A waveguide of width 4 with four bulges

x | 0 | 3 | 5 | 11 | 12 | 16 | 18 | 20 | 24 | 26 | 28 | 31
ceiling | 4 | 8 | 6 | 10 | 8 | 7 | 9 | 5 | 6 | 9 | 7 | 5
floor | 0 | 1 | 1 | 2 | 1 | 0 | 1 | 0 | 1 | 2 | 3 | 1

Two hard walls run straight between these heights, and level beyond them. Bound the eigenvalues λₙ of −∇² below the continuum.

Bounds are rounded outwards (lower ones down, upper ones up), and all levels with the potential V are rounded down. Gaps and percentages come from the printed numbers, and those over 300% keep two significant digits.

The continuum's edge is π²/16 = 0.6168503. A cross-section of width w costs at least V = π²/w², so the lowest level of −f″ + Vf is a lower bound. Trial states f(x) times the local transverse ground state instead see W = V + (π²(a² + ab + b²)/3 + (a − b)²/4)/w², where a and b are the floor's and ceiling's slopes. So every level of −f″ + Wf is an upper bound (Born–Huang).

x | w | a, b | Ww²
0 to 3 | 4 to 7 | 1/3, 4/3 | 16π²/9 + 1/4 = 17.80
3 to 5 | 7 to 5 | 0, −1 | 4π²/3 + 1/4 = 13.41
5 to 11 | 5 to 8 | 1/6, 2/3 | 43π²/36 + 1/16 = 11.85
11 to 12 | 8 to 7 | −1, −2 | 10π²/3 + 1/4 = 33.15
12 to 16 | 7 | −1/4, −1/4 | 17π²/16 = 10.49
16 to 18 | 7 to 8 | 1/2, 1 | 19π²/12 + 1/16 = 15.69
18 to 20 | 8 to 5 | −1/2, −2 | 11π²/4 + 9/16 = 27.70
20 to 24 | 5 | 1/4, 1/4 | 17π²/16 = 10.49
24 to 26 | 5 to 7 | 1/2, 3/2 | 25π²/12 + 1/4 = 20.81
26 to 28 | 7 to 4 | 1/2, −1 | 5π²/4 + 9/16 = 12.90
28 to 31 | 4 | −2/3, −2/3 | 13π²/9 = 14.26

At the energy edge − κ², the solution that decays on the left starts with f′/f = κ. By Sturm, a level lies lower exactly if f has a node or ends with f′/f < −κ. In unit steps, integrate with each step's least V at κ = 0.64, and with its largest W at κ = 0.53. The integration carries unrounded values.

to x | w there | least V | f′/f | largest W | f′/f
1 | 5 | 0.395 | 0.510 | 1.112 | 0.809
2 | 6 | 0.274 | 0.384 | 0.712 | 0.665
3 | 7 | 0.201 | 0.273 | 0.494 | 0.500
4 | 6 | 0.201 | 0.210 | 0.372 | 0.359
5 | 5 | 0.274 | 0.228 | 0.536 | 0.409
6 | 11/2 | 0.326 | 0.281 | 0.474 | 0.389
7 | 6 | 0.274 | 0.272 | 0.392 | 0.321
8 | 13/2 | 0.234 | 0.235 | 0.329 | 0.238
9 | 7 | 0.201 | 0.185 | 0.281 | 0.146
10 | 15/2 | 0.175 | 0.129 | 0.242 | 0.042
11 | 8 | 0.154 | 0.066 | 0.211 | −0.085
12 | 7 | 0.154 | 0.012 | 0.677 | 0.240
13 | 7 | 0.201 | 0.006 | 0.214 | 0.090
14 | 7 | 0.201 | −0.0002 | 0.214 | −0.034
15 | 7 | 0.201 | −0.006 | 0.214 | −0.167
16 | 7 | 0.201 | −0.012 | 0.214 | −0.355
17 | 15/2 | 0.175 | −0.045 | 0.320 | −0.578
18 | 8 | 0.154 | −0.103 | 0.279 | −1.547
19 | 13/2 | 0.154 | −0.176 | 0.656 | node
20 | 5 | 0.234 | −0.181 | 1.108 | –
21 | 5 | 0.395 | −0.006 | 0.419 | –
22 | 5 | 0.395 | 0.172 | 0.419 | –
23 | 5 | 0.395 | 0.300 | 0.419 | –
24 | 5 | 0.395 | 0.372 | 0.419 | –
25 | 6 | 0.274 | 0.321 | 0.832 | –
26 | 7 | 0.201 | 0.238 | 0.578 | –
27 | 11/2 | 0.201 | 0.188 | 0.426 | –
28 | 4 | 0.326 | 0.256 | 0.806 | –
29 | 4 | 0.617 | 0.504 | 0.891 | –
30 | 4 | 0.617 | 0.599 | 0.891 | –
31 | 4 | 0.617 | 0.628 | 0.891 | –

The first ends above −0.64 with no node, so no level is below 0.2072. The second has a node, so λ₁ ≤ 0.3360. These and finer steps give these levels, where with V only the first is a bound:

step | levels with V | with W
1 | 0.2131, 0.2865, 0.3540, 0.3883, 0.4930, 0.6062 | 0.3264, 0.4323, 0.5812
1/4 | 0.2212, 0.3027, 0.3768, 0.4129, 0.5114 | 0.3131, 0.4103, 0.5444, 0.5791
1/32 | 0.2237, 0.3078, 0.3842, 0.4212, 0.5177 | 0.3093, 0.4041, 0.5333, 0.5677

Cutting off a lead 1.5 widths down with a Robin wall of coefficient κ leaves a tail that costs at least its threshold minus κ². So λₙ is at least the smaller of that and the cut region's n-th level, which finite elements bound by Lehmann–Goerisch. The same functions, with tails that decay at the rate κ, give upper bounds. Binding is the edge minus the upper bound.

n | κ | lower | upper | binding/edge | gap/binding
1 | 0.599 | 0.257959 | 0.257962 | 58.2% | 0.00084%
2 | 0.5129 | 0.353683 | 0.353688 | 42.7% | 0.0019%
3 | 0.4092 | 0.449327 | 0.449343 | 27.2% | 0.0096%
4 | 0.3469 | 0.496429 | 0.496435 | 19.5% | 0.0050%
5 | 0.1752 | 0.586130 | 0.586144 | 4.98% | 0.046%

Neumann cuts at x = 0 and 31 leave level 6 at or above 0.6708, so exactly five levels lie below the edge. Of the binding energies of the first five, in steps of 1/32, V gives 110%, 117%, 139%, 162% and 320%, and W gives 86%, 81%, 50%, 41% and nothing.